The best order of 5 unequal parallel dipoles in a linear harmonic trap

5 classical particles move on the x axis: 2 of kind A (moment q = 1, trap energy x²), 1 of kind B (moment q = 1, trap energy 1.5x²), 1 of kind C (moment q = 2, trap energy 0.5x²) and 1 of kind D (moment q = 2, trap energy 2x²). A pair at distance r adds qq′/r³. Find the order in the ground state, and enclose its energy E₀.

Bounds, including the cost of other orders, are rounded outwards (lower ones down, upper ones up), and the closest rival's energy down and its slack up. Percentages come from the printed bounds.

Clusters first. Write each trap energy as kx²/2. The k total 12, so Lagrange's identity bounds the trap energy below by Σ_pairs kk′r²/24, and each pair can be minimized alone.
pair | number | energy | best r | minimum
AA | 1 | (1/6)r² + 1/r³ | 1.552 | 0.6690
AB | 2 | (1/4)r² + 1/r³ | 1.431 | 0.8532
AC | 2 | (1/12)r² + 2/r³ | 2.048 | 0.5824
AD | 2 | (1/3)r² + 2/r³ | 1.552 | 1.3379
BC | 1 | (1/8)r² + 2/r³ | 1.888 | 0.7428
BD | 1 | (1/2)r² + 2/r³ | 1.431 | 1.7064
CD | 1 | (1/6)r² + 4/r³ | 2.048 | 1.1647
So E₀ ≥ 9.82. The sum of a triple's three such pair energies has the minimum (certified as below) ABA 2.907 (×1), AAC 2.204 (×1), ADA 4.106 (×1), ABC 2.466 (×2), ABD 4.851 (×2), ADC 3.520 (×2), CBD 4.117 (×1). Each pair lies in 3 triples, and dividing the total by 3 gives E₀ ≥ 11.66. The 5 clusters of 4, divided by 3, give 13.58.

In a fixed order each pair energy is convex in x′ − x, so it lies above its tangent at trial positions, a constant force 3qq′/r⁴. The particles then decouple. With G the net force on one from the others, minimizing kx²/2 − Gx gives E ≥ E_trial − Σ (kx − G)²/(2k) for that whole order. Take ADBAC at −1.81, −0.65, 0.37, 1.28, 2.57. For each later particle, a row gives the distance, the pair energy and the force on that particle.
A₁ | 1.16, 1.281315, 3.314 | 2.18, 0.096523, 0.133 | 3.09, 0.033894, 0.033 | 4.38, 0.023802, 0.016
D₂ | 1.02, 1.884645, 5.543 | 1.93, 0.278201, 0.432 | 3.22, 0.11981, 0.112
B₃ | 0.91, 1.327015, 4.375 | 2.2, 0.187829, 0.256
A₄ | 1.29, 0.931667, 2.167
particle | G | kx | slack
A₁ | −3.496 | −3.62 | 0.0038
D₂ | −2.773 | −2.6 | 0.0037
B₃ | 1.045 | 1.11 | 0.00070
A₄ | 2.673 | 2.56 | 0.0032
C₅ | 2.551 | 2.57 | 0.00018
The rows' pair energies sum to 1.435534 + 2.282656 + 1.514844 + 0.931667, and the trap adds 9.267300. The minimum for ADBAC is therefore in [15.420, 15.433].

trial for ADBAC | lower | upper | gap/E₀
equal spacing 1.1 from −1.8, matched to the equilibrium | 7.6 | 16.0 | 54%
equilibrium rounded to 0.1 | 14.1 | 15.6 | 9.7%
equilibrium rounded to 0.01 | 15.420 | 15.433 | 0.084%
equilibrium rounded to 0.001 | 15.43096 | 15.43109 | 0.00084%
Measured from the final upper bound, the cluster bounds leave 36%, 24% and 12%.

The closest rival, ABDAC, taken at −1.8, −0.81, 0.22, 1.29, 2.58, has the unbalanced forces 0.067, 0.022, −0.153, 0.018, 0.035, so it can't go below its energy less its slack, 15.5023 − 0.0049 = 15.4974. Certifying all 30 orders (up to reflection) at their equilibria, in interval arithmetic, took 0.07 s. The table has the lowest 14 and the highest two.
rank | order | spacings | E, at least
1 | ADBAC | 1.15, 1.02, 0.91, 1.29 | 15.43108
2 | ABDAC | 0.99, 1.03, 1.07, 1.29 | 15.5019
3 | AABDC | 0.96, 0.88, 1.03, 1.52 | 15.762
4 | AADBC | 0.96, 1.03, 1.04, 1.32 | 15.805
5 | ADABC | 1.14, 1.01, 0.88, 1.30 | 16.126
6 | ABADC | 0.97, 0.86, 1.01, 1.51 | 16.197
7 | CAABD | 1.27, 0.89, 0.86, 1.05 | 16.47
8 | CABAD | 1.28, 0.90, 0.85, 1.04 | 16.52
9 | BADAC | 0.91, 1.01, 1.07, 1.29 | 16.67
10 | BDAAC | 1.08, 1.01, 0.90, 1.27 | 16.73
11 | CBAAD | 1.30, 0.86, 0.84, 1.03 | 17.26
12 | BAADC | 0.89, 0.85, 1.01, 1.51 | 17.42
13 | ACBDA | 1.07, 1.04, 1.01, 1.14 | 18.77
14 | ABDCA | 0.98, 1.01, 1.21, 1.07 | 18.95
29 | BAACD | 0.87, 0.82, 0.96, 1.14 | 23.23
30 | BACAD | 0.86, 0.95, 0.95, 1.00 | 23.51
The first equilibrium's energy is at most 15.43109. So 15.43108 ≤ E₀ ≤ 15.43109, and the ground state is ADBAC. Any inequivalent order costs at least 0.070 more, about 0.45% of E₀.